The best shape of cluster for the pair-hopping model on the sodalite net at n = 1

Spin-½ electrons move on an infinite three-dimensional lattice with sites A, B, C, D, E and F in each cell. Each cell's bonds, with the far end's cell offset in brackets, are A–B, A–C, B–D, C–E, D–F, E–F, A–E(1,0,0), B–F(1,0,0), C–B(0,1,0), E–D(0,1,0), D–A(0,0,1), F–C(0,0,1). Each site has four bonds.

  H = Σ_bonds [−t T_ij − W P_ij],

with T_ij = Σ_σ (c†_iσ c_jσ + h.c.) and P_ij = c†_i↑ c†_i↓ c_j↓ c_j↑ + h.c. Here t = 1 and W = 2. There is n = 1 electron per site, and e is the ground-state energy per site.

Which of these clusters of four sites gives the highest lower bound on e? Sites are named by position, so B100 is site B of cell (1,0,0).
  (a) A000 B000 C000 D000
  (b) A000 B000 C000 E100
  (c) A000 B000 E100 F100

Bounds are rounded outwards (lower ones down, upper ones up). Gaps come from the printed numbers.

Averaging a ground state over the lattice's symmetries keeps its energy and gives equivalent terms equal means. All sites are equivalent. So if a cluster operator h has the same total coefficient, for each type of term, as one cell of H, then 6e = ⟨h⟩, which is at least the lowest level λ of h over all sectors of particle number and Sᶻ. Particle–hole symmetry makes a chemical potential unnecessary. A cluster's means refer to the lowest state of h, or to a mixture if there are several. A cell has twelve bonds, so with the sites numbered as listed, equal weights are:
cluster | bonds | shape | weight of a bond | of a site
(a) | 12 13 24 | path | 4 | 3/2
(b) | 12 13 14 | star | 4 | 3/2
(c) | 12 13 24 34 | 4-ring | 3 | 3/2

Upper bounds come from trial states. Uncorrelated sites, filled at random, have energy 0. A BCS state (on-site pair amplitudes up to 0.42) gives e ≤ −2.5876. Separate rods holding 7/9 of the bonds, in matrix-product states of bond dimension 50, give e ≤ −2.1149. A gap is the distance from a lower bound to −2.5876, relative to the energy 2.5876 gained over the uncorrelated sites.

N lists the particle numbers in one optimal mixture, with uncertified probabilities.
cluster | equal weights | optimized weights | gap | N | seconds
(a) | −4.6210 | −4.2559 | 64% | 4 | 0.1
(b) | −3.7218 | −3.7218 | 44% | 4 | <0.1
(c) | −3.9251 | −3.9251 | 52% | 4 | <0.1

Cluster (b) is best either way. More bonds do not settle it: (c) has 4, against 3 in (b). Reweighting helps (a) most, by 0.3651.

The weights of (a) round to
  h = −5.55 T_12 − 6.45(T_13 + T_24)/2 − 13.12 P_12 − 10.88(P_13 + P_24)/2.
With 0, 1, 2, … electrons the lowest levels are about 0.00, −7.03, −22.25, −22.78, −25.535, −22.78, −22.25, −7.03, 0.00. The proved minimum gives e ≥ −25.5349/6 ≥ −4.2559.

For (b) the weights round to
  h = −12(T_12 + T_13 + T_14)/3 − 24(P_12 + P_13 + P_14)/3.
The levels are about 0.00, −6.93, −20.72, −19.56, −22.330, −19.56, −20.72, −6.93, 0.00. The proved minimum gives e ≥ −22.3304/6 ≥ −3.7218.

The gap 1.1342 of (b) splits among the terms of H by the difference of their uncertified means:
term | coefficient per site | mean in the bound | in the best trial state | part of the gap
T_ij | −2 | 0.873 | 0.530 | 0.686
P_ij | −4 | 0.494 | 0.382 | 0.448

Two shapes can share H, each adding its own λ. Pairing (b) with (a) or (c) gains nothing at this precision.

Result: −3.7218 ≤ e ≤ −2.5876, a gap of 44%. The lower bound comes from cluster (b), as worked above.

With W tripled, the optimized bounds become (a) −9.0625, (b) −8.4292 and (c) −8.9821, so the lead is unchanged.